Rearrangement and entropy for a lopsided well

(a) A particle on the line has H = −d²/dx² + v (ħ²/2m = 1), with v = x²/4 for x < 0 and v = 4x² for x > 0. Enclose its lowest energy E₀.
(b) As in (a), with v = 16x² in place of 4x².

Bounds are rounded outwards (lower ones down, upper ones up). Gaps and percentages come from the rounded numbers as printed.

(a) The set v < s² has the length 2s + s/2 = 5s/2, as it has for V = 16x²/25. Symmetric decreasing rearrangement of ψ raises neither the kinetic nor the potential energy when v is replaced by V, so V's ground level is below E₀. V's ground level is 4/5.

Join exp(−x²/(2α²)) on the left to exp(−x²/(2δ²)) on the right. The joined Gaussian has the energy 1/(2αδ) + (α³/8 + 2δ³)/(α + δ), and α = 5/3 and δ = 2/3 give E₀ ≤ 9/20 + 253/504 = 2399/2520 < 0.952.

So 0.800 ≤ E₀ ≤ 0.952, a gap of 18% of the zero-point energy. Numerically (uncertified) E₀ ≈ 0.8530. On the same scale the lower bound misses it by 6.2%, and the upper by 12%.

(b) The set v < s² has the length 2s + s/4 = 9s/4, as it has for V = 64x²/81. V's ground level is 8/9.

The joined Gaussian has the energy 1/(2αδ) + (α³/8 + 8δ³)/(α + δ), and α = 2 and δ = 1/2 give E₀ ≤ 1/2 + 4/5 = 13/10 = 1.3.

So 0.88 ≤ E₀ ≤ 1.30, a gap of 42% of the zero-point energy. Numerically (uncertified) E₀ ≈ 1.007. On the same scale the lower bound misses it by 13%, and the upper by 29%.